Linear H₄³⁺ along a magnetic field of 4.7e9 T

Nuclei of charges 1, 1, 1 and 1 are fixed on the z axis at −0.3, −0.1, 0.1 and 0.3, at distances r₁, r₂, r₃ and r₄ from the electron. In atomic units the nonrelativistic electron has H = ½(p + A)² − 10000 − 1/r₁ − 1/r₂ − 1/r₃ − 1/r₄, with A = 10000(−y, x, 0), so B = 20000, and the lowest Landau level is at 0. In the 3D continuum, enclose E, the lowest level with L_z = 0.

Bounds, including those on constants and percentages, are rounded outwards (lower ones down, upper ones up), as are the least and greatest depths. Gaps and percentages come from the printed numbers.

A share 0.04 of p²/2 holds the united charge's level n = 1 at −8/0.04, and lowers the Landau level by 10000(1 − √0.96) ≈ 202.04, so E ≥ −403.

The Landau level n costs 20000n. Let Vₙ(z) be the attraction's element between levels 0 and n. A unit charge at the origin has V₀ = 100·g, with ζ = 100·|z| and g = √π exp(ζ²) erfc ζ. That peaks at √(10000π) ≤ 178, where (Vₙ/V₀)² = 1/4, 9/64 and 25/256 for n = 1, 2, 3, and falls as 1/|z| − 0.00005/|z|³. On n ≥ 1, a computed matrix norm gives 1/r ≤ 1.61n√B, so the attraction uses at most 4·1.61/√20000 ≤ 0.046 of those levels' cost. Completing the square on them puts E between the lowest levels of the 1D wells V₀ (of all the nuclei) and
  W = V₀ + Y/0.954,  Y = Σ Vₙχₙ over all n ≥ 1.
Freezing z gives χₙ = Vₙ/(20000n), and Schur's test allows the smoothed χₙ = (20000n + ½p_z²)⁻¹Vₙ. The table's Y is summed from unrounded Vₙ.
z | axial attraction | V₀ | V₁ | V₂ | frozen Y | smoothed Y
0 | 26.7 | 26.6 | 0.101 | 0.0014 | 5.1e-7 | 5.2e-7
0.1 | ∞ | 190 | 88.6 | 66 | 0.69 | 0.35
0.2 | 25.3 | 25.2 | 0.0994 | 0.0014 | 4.9e-7 | 5.1e-7
0.3 | ∞ | 186 | 88.6 | 66 | 0.69 | 0.35
0.3025 | 409 | 146 | 51.8 | 32 | 0.18 | 0.14
0.305 | 209 | 118 | 31.9 | 17 | 0.060 | 0.064
0.31 | 109 | 84.6 | 13.7 | 5.0 | 0.010 | 0.014
0.32 | 58.5 | 53.8 | 3.71 | 0.72 | 7.0e-4 | 0.0011
0.35 | 27.8 | 27.4 | 0.362 | 0.018 | 6.6e-6 | 7.5e-6
0.5 | 10.4 | 10.4 | 0.00731 | 2.4e-5 | 2.7e-9 | 2.7e-9

The nodes of u″ = −q²u, q² = 2(depth + ε), count the levels below ε. Take ε = −69 with the frozen W's greatest depth in each step, and ε = −30.5 with V₀'s least. Start from u′(0) = 0, by symmetry, and carry q and u′/u unrounded.
z | greatest | q | final u′/u | least | q | final u′/u
0 to 0.07 | 44.7 | 6.97i | 3.16 | 26.5 | 2.83i | 0.553
0.07 to 0.09 | 88.5 | 6.24 | 2.23 | 44.5 | 5.29 | −0.00920
0.09 to 0.098 | 157 | 13.3 | 0.802 | 88.3 | 10.8 | −0.936
0.098 to 0.104 | 191 | 15.6 | −0.663 | 131 | 14.2 | −2.16
0.104 to 0.12 | 132 | 11.2 | −2.73 | 57.6 | 7.36 | −3.14
0.12 to 0.15 | 57.8 | 4.73i | −2.25 | 32.4 | 1.95 | −3.59
0.15 to 0.25 | 32.6 | 8.53i | 4.48 | 25.2 | 3.26i | −3.93
0.25 to 0.29 | 85.5 | 5.74 | 2.65 | 30.9 | 0.894 | −4.70
0.29 to 0.3 | 188 | 15.4 | 0.249 | 85.2 | 10.5 | −6.08
0.3 to 0.33 | 188 | 15.4 | −7.39 | 39.9 | 4.34 | −8.15
Beyond 0.33 the depths 40.1 and 0 add a node if u′/u < −7.60 and −7.81. With 0 and 1 nodes in z > 0, −69 ≤ E ≤ −30.5.

With fine steps, and χ₁ to χ_N smoothed and used in the trial f(z)(|0⟩ + Σχₙ|n⟩):
N | lower | upper | gap/binding | seconds
0 | −42.571 | −42.551 | 0.047% | 1
1 | −42.5677 | −42.5596 | 0.019% | 1
3 | −42.5669 | −42.5620 | 0.012% | 1
10 | −42.5667 | −42.5628 | 0.0092% | 1
40 | −42.5666 | −42.5630 | 0.0085% | 1
Relative gaps use the electron's binding energy at the best upper bound, 42.563, or about 1160 eV. The adiabatic approximation, which keeps V₀ alone, has its level between −42.5539 and −42.5512. So the fine steps account for a gap of at most 0.0064%, and that approximation misses between 0.021% and 0.037% of the binding. The binding energy is overstated 9.5 times by the shared kinetic energy.

The adiabatic state has ⟨V₀⟩ ≈ 47.5 and √⟨z²⟩ ≈ 0.189 (uncertified), and rms distance from the axis √(2/20000) ≈ 0.0100.

At spacing R the nuclei repel with (13/3)/R:
R | E from | to | total from | to
0.05 | −88.486 | −88.477 | −1.820 | −1.810
0.1 | −63.886 | −63.880 | −20.553 | −20.546
0.15 | −50.702 | −50.697 | −21.814 | −21.808
0.2 | −42.567 | −42.563 | −20.901 | −20.896
0.3 | −33.148 | −33.145 | −18.704 | −18.700
0.4 | −27.976 | −27.973 | −17.143 | −17.139
0.8 | −20.525 | −20.522 | −15.109 | −15.105
So among equal spacings the total has a local minimum between R = 0.1 and 0.2. A lone H with L_z = 0 has its lowest level between −16.708 and −16.705, so at R = 0.15 the ion lies at least 5.10 below that and distant bare nuclei. The loss of a single nucleus isn't tested.